Temple and Schur bounds for Cu₄ as a square

All 4 sites are Cu²⁺ (s = 1/2). H = Σ J Sᵢ·Sⱼ over 4 bonds (model values, cm⁻¹):
J = 130 on 3–4
J = 100 on 1–2, 1–4
J = 90 on 2–3
Bound E(S), the lowest energy of total spin S, and find the ground state's spin.

Bounds are rounded outwards (lower ones down, upper ones up), and the terms of Schur's sum are rounded up. Errors and differences come from the printed numbers.

With S(…) summing spins, H is H₀ = 100 S(1,3)·S(2,4) plus V = −10 S₂·S₃ + 30 S₃·S₄. If S(1,3) and S(2,4) have spins a and b, H₀ has Kambe's levels ε = −50 a(a+1) − 50 b(b+1) + 50 S(S+1). Piece by piece,
  −10 S₂·S₃ ≥ −10×(1/2)×(1/2) = −2.5
  30 S₃·S₄ ≥ −30×(1/2)×(1/2 + 1) = −22.5
So V ≥ −2.5 − 22.5 = −25.

By Weyl, a sector's nth level is at least its nth ε − 25; ρ is this bound for n = 2. Its first Kambe state has ⟨H⟩ = η ≥ E, where each bond of V adds J × projection factors × the dot product of the groups it joins. V's squared elements w to other states follow from 6j symbols, and only nonzero ones are listed. Temple gives E ≥ η − Σw/(ρ − η) if η < ρ. The Schur complement gives E ≥ L if L < ρ and Σ w/(ε − 25 − L) ≤ η − L.

S = 1, 3 multiplets: (a, b) = (1, 1) at ε = −100, (0, 1) at 0, (1, 0) at 0.
  η = −100 − 10×(1/2)×(1/2)×(−1) + 30×(1/2)×(1/2)×(−1) = −105, and ρ = −25.
  To (0, 1) at 0: w = (−10 + 30)²×1/8 = 50
  To (1, 0) at 0: w = (−10 − 30)²×1/8 = 200
  Temple: E ≥ −105 − 250/80 ≥ −108.13.
  Schur: L = −108.02 works, as 50/83.02 + 200/83.02 ≤ 0.6023 + 2.4091 = 3.0114 ≤ 3.02.

S = 0, 2 multiplets: (a, b) = (1, 1) at ε = −200, (0, 0) at 0.
  η = −200 − 10×(1/2)×(1/2)×(−2) + 30×(1/2)×(1/2)×(−2) = −210, and ρ = −25.
  To (0, 0) at 0: w = (−10 − 30)²×3/16 = 300
  Temple: E ≥ −210 − 300/185 ≥ −211.63.
  Schur: L = −211.61 works, as 300/186.61 ≤ 1.608 ≤ 1.61.

Diagonalization certifies −107.520 ≤ E(1) ≤ −107.519. Errors from that upper end, relative to η − E ≈ −105 + 107.519 = 2.519, with Schur and Ritz keeping the lowest Kambe states exactly:
  Weyl: ≥ −125 (694%)
  Temple: ≥ −108.13 (24%)
  1 state: ≥ −108.02 (20%), ≤ −105 (100%)
Second-order perturbation theory, −105 − 50/100 − 200/100 ≈ −107.500, is too high by 0.75% of η − E.

For other spins Weyl gives E(2) ≥ 75 from (1, 1). So S = 0 is lowest, by between −107.52 + 210 = 102.48 and −107.519 + 211.61 = 104.091 cm⁻¹.